TM gap above band 2 of a rectangular photonic crystal of square rods, with plane group p2mg

Light in the plane of an infinite crystal obeys −∇²E = (2πν)² εE, for the field perpendicular to the plane, where ν is 1 over the vacuum wavelength. The cell is spanned by perpendicular vectors of lengths 1 and 0.8. With centres in fractional coordinates, ε = 6 in squares of side 0.3 (parallel to the axes) centred at (1/4, 0.2) and (3/4, 0.8); and ε = 1 elsewhere. Bound max ν₂(k) and min ν₃(k) over the Brillouin zone.

Bounds, including that on |k|, are rounded outwards (lower ones down, upper ones up). So are the percentages that bound gap/midgap, which come from the printed bounds on ν.

Wave vectors are listed in the reciprocal basis, so exp(2πi G·r) is periodic for integers G = (h, j), and |G|² = h² + 1.5625j². The squares fill f = 2×0.3²/0.8 ≈ 0.2250 of the cell. So ε has mean 2.125 and Fourier coefficients 5 × f F S, where F is the product of sin x/x at x = π × side × each Cartesian component of G, and S is the mean of exp(−2πi G·r) over the centres. These are the first few, with each entry calculated from unrounded values:

G | G² | F | S | coefficient
(1, 0) | 1 | 0.858 | 0 | 0
(0, 1) | 1.5625 | 0.784 | 0.309 | 0.273
(1, 1) | 2.5625 | 0.673 | −0.951 | −0.720
(2, 0) | 4 | 0.505 | −1 | −0.568
(2, 1) | 5.5625 | 0.396 | −0.309 | −0.138
(0, 2) | 6.25 | 0.300 | −0.809 | −0.273
(1, 2) | 7.25 | 0.258 | −0.588 | −0.170

Write [g] for a function's matrix in the kept plane waves. Ritz's method, with [ε], gives upper bounds. By Cauchy–Schwarz, multiplication by a positive g is at least the operator that is [1/g]⁻¹ on those waves and 0 on the rest. Apply that to g = c − ε, with a constant c > 6. The omitted waves then decouple and see ε = c. So replacing [ε] by c − [1/g]⁻¹ gives lower bounds, so long as each omitted wave has |k + G|² ≥ cν².

Symmetry and time reversal leave 1/4 of the zone, a quadrilateral with corners Γ = (0, 0), X = (1/2, 0), Y = (0, 1/2) and S = (1/2, 1/2). There |k| ≤ 0.8004, so c = (least omitted |G| − 0.8004)²/0.88², rounded down, serves up to ν = 0.88. Where a coarse search puts the edges:

waves | next G² | c | ν₂ at Γ | ν₃ at (3/8, 1/2) | time
15 | 6.25 | 3.73 | ≤ 0.530, no lower bound | ≤ 0.673, no lower bound | 3 ms
47 | 18.0625 | 15.3 | [0.5174, 0.5254] | [0.641, 0.656] | 9 ms
133 | 55.0625 | 56.5 | [0.5238, 0.5250] | [0.6526, 0.6544] | 39 ms
353 | 140.5625 | 157 | [0.52462, 0.52483] | [0.65378, 0.65415] | 0.3 s

With 353 waves, the symmetry points and corners have:

k | vacuum ν² | ν₂ | ν₃
Γ | 0, 1 (×2) | [0.524, 0.525] | [0.747, 0.748]
X | 1/4 (×2), 29/16 (×4) | [0.330, 0.331] | [0.828, 0.830]
Y | 0.39 (×2), 1.39 (×4) | [0.422, 0.423] | [0.733, 0.734]
S | 0.64 (×4) | [0.446, 0.447] | [0.657, 0.658]

The quadratic form is convex in k. So on a triangle, the top Ritz value in the centre's two lowest states is greatest at a corner, and bounds ν₂ from above. Five triangles give ν₂ ≤ 0.5723:

corners | its ν there
Γ, Y, (1/4, 1/4) | 0.5723, 0.5043, 0.5010
Γ, (1/4, 0), (1/4, 1/4) | 0.5542, 0.4736, 0.4886
(1/4, 0), X, (1/4, 1/4) | 0.4675, 0.3460, 0.4984
(1/4, 1/4), Y, S | 0.5219, 0.4603, 0.5008
(1/4, 1/4), X, S | 0.4942, 0.3565, 0.5092

For ν₃, take the lower-bound form, replace it by its tangent in k at the centre, and add a large penalty, of rank two, on its own two lowest states there. The least eigenvalue is then at most ν₃², and concave in k, so it's least at a corner. Five triangles give ν₃ ≥ 0.5874:

corners | its ν there
Γ, Y, (1/4, 1/4) | 0.7094, 0.6464, 0.6951
Γ, X, (1/4, 1/4) | 0.6920, 0.7923, 0.6962
(1/4, 1/4), Y, S | 0.6751, 0.6944, 0.5874
(1/4, 1/4), X, (1/2, 1/4) | 0.6905, 0.8136, 0.7307
(1/4, 1/4), (1/2, 1/4), S | 0.7004, 0.7230, 0.6029

Now bisect the worst cell repeatedly, each half keeping its parent's bound if that is better.

triangles | max ν₂ ≤ | min ν₃ ≥ | gap/midgap ≥ | time
2 + 2 | 0.6114 | 0.5096 | not proved | 0.2 s
5 + 5 | 0.5723 | 0.5874 | 2.6% | 0.5 s
20 + 20 | 0.5258 | 0.6498 | 21.0% | 2.3 s
80 + 80 | 0.5249 | 0.6515 | 21.5% | 9.1 s

So 0.5249 < ν < 0.6515 has no TM mode. Conversely ν₂ ≥ 0.52462 at Γ and ν₃ ≤ 0.6519 at (27/64, 1/2), which encloses both edges and limits the ratio to 21.7%. Before rounding, the cutoff's uncertainty in those two levels makes up nearly all of the enclosures' combined width. Those two Ritz states hold 92% and 47% of their electric energy where ε = 6.

TE modes fill this gap: band 2 runs from below 0.423 at X to above 0.784 at Γ.

With 147 waves and other sizes:

side | max ν₂ | min ν₃
0.24 | [0.577, 0.580] | [0.720, 0.724]
0.28 | [0.538, 0.541] | [0.674, 0.678]
0.32 | [0.510, 0.512] | [0.624, 0.627]
0.36 | [0.488, 0.490] | [0.573, 0.577]

Raising ε anywhere lowers every frequency, so 0.541 < ν < 0.624 stays free of TM modes even if each side errs independently by up to 0.02.